Two electrons in a harmonic trap with a barrier, in one dimension

Two electrons (ħ = m = 1) move in the continuum on the whole line, in the potential v(x) = 0.5x² + 3 exp(−(x − 0.5)²). They have the softened Coulomb repulsion w(r) = 1/√(r² + 1). E is the lowest singlet, and E′ the lowest triplet.

Bounds, including those on v, orbital energies and Onsager's cost, are rounded outwards (lower ones down, upper ones up). Gaps and the percentage recovered come from the printed numbers.

Cutting the line at ±5 with Neumann conditions can only lower E, and v ≥ 12.500 outside. With one or two electrons out there, their repulsion dropped and the rest bounded as below, the energy is at least 1.638 + 12.500 = 14.138 or 2 × 12.500 = 25.000. So a lower bound for |x| < 5 holds on the whole line, up to 14.138.

Inside the cuts, orbitals 1 to 4 have energies of at least 1.638, 2.854, 3.272, 4.298. Dropping w gives E ≥ 2 × 1.638 = 3.276.

Onsager: w is positive definite, so the two electrons with countercharges 1 and 0.9 at −1.5 and −0.5 have energy ≥ 0, self-terms included. In place of their repulsion, v gains w(|x + 1.5|) + 0.9w(|x + 0.5|), at a cost of ½(2 + 1² + 0.9²)w(0) + 0.9w(1) ≤ 2.542. The new levels inside the cuts give E ≥ 2 × 3.216 − 2.542 = 3.890, recovering 75% of w's effect (about 0.820).

A preliminary trial state gives E ≤ 4.1. Bazley's inequality w ≥ P[P(w + c)⁻¹P]⁻¹P − c holds for any projection P and shift c > 0. If P keeps the orbital products with energy under the cutoff 4.1 + c, all others stay at or above 4.1, and a finite matrix gives the bound. For the orbitals (1,1) alone, ⟨w⟩ ≈ 0.830 would become 1/0.9063 − 0.3 ≈ 0.803 at c = 0.3. The cutoff 4.4 keeps one singlet and gives 4.079. The final trial state's main configurations in the first eight orbitals have these uncertified weights.
orbitals | energy | in that matrix's lowest state | in the final trial state
(1,1) | 2 × 1.638 = 3.276 | 1.0000 | 0.9943
(1,2) | 1.638 + 2.854 = 4.492 | left out | 0.0023
(1,4) | 1.638 + 4.298 = 5.936 | left out | 0.0011
(1,3) | 1.638 + 3.272 = 4.910 | left out | 0.0007
(2,3) | 2.854 + 3.272 = 6.126 | left out | 0.0006
(3,3) | 2 × 3.272 = 6.544 | left out | 0.0004
(2,2) | 2 × 2.854 = 5.708 | left out | 0.0004
all others | – | under 0.0005 | 0.0002

Rayleigh–Ritz with walls at ±5 gives upper bounds, and gaps are relative to w's effect, 0.820.
c | cutoff | Neumann states | lower | upper | gap | time
0.3 | 4.4 | 1 | 4.079 | 4.106 | 3.3% | 40 ms
1.5 | 5.6 | 3 | 4.0928 | 4.1028 | 1.2% | 40 ms
3 | 7.1 | 8 | 4.0951 | 4.0962 | 0.13% | 40 ms
7 | 11.1 | 25 | 4.09549 | 4.09560 | 0.013% | 40 ms
15 | 19.1 | 86 | 4.0955145 | 4.0955192 | 0.00057% | 60 ms
At the fixed cutoff 11.1, c = 0.35 gives 4.094779, c = 3.5 gives 4.095409, c = 7 gives 4.095495 and c = 7.7 gives only the omitted states' 11.1 − 7.7 = 3.4. Altogether 4.0955145 ≤ E ≤ 4.0955192.

The same method encloses the other state.
state | bound without w (inside the cuts) | main orbitals and weight | lower | upper | minus E
lowest triplet | 4.492 | (1,2), 95% | 4.918622 | 4.918639 | [0.8231028, 0.8231245]

Other repulsions give:
w | E | E′ − E
0.1/√(r² + 1) | [3.35901, 3.35902] | [1.17878, 1.17880]
0.25/√(r² + 1) | [3.48296, 3.48297] | [1.12167, 1.12169]
0.5/√(r² + 1) | [3.68856, 3.68857] | [1.02416, 1.02418]
1.5/√(r² + 1) | [4.49532, 4.49533] | [0.61872, 0.61874]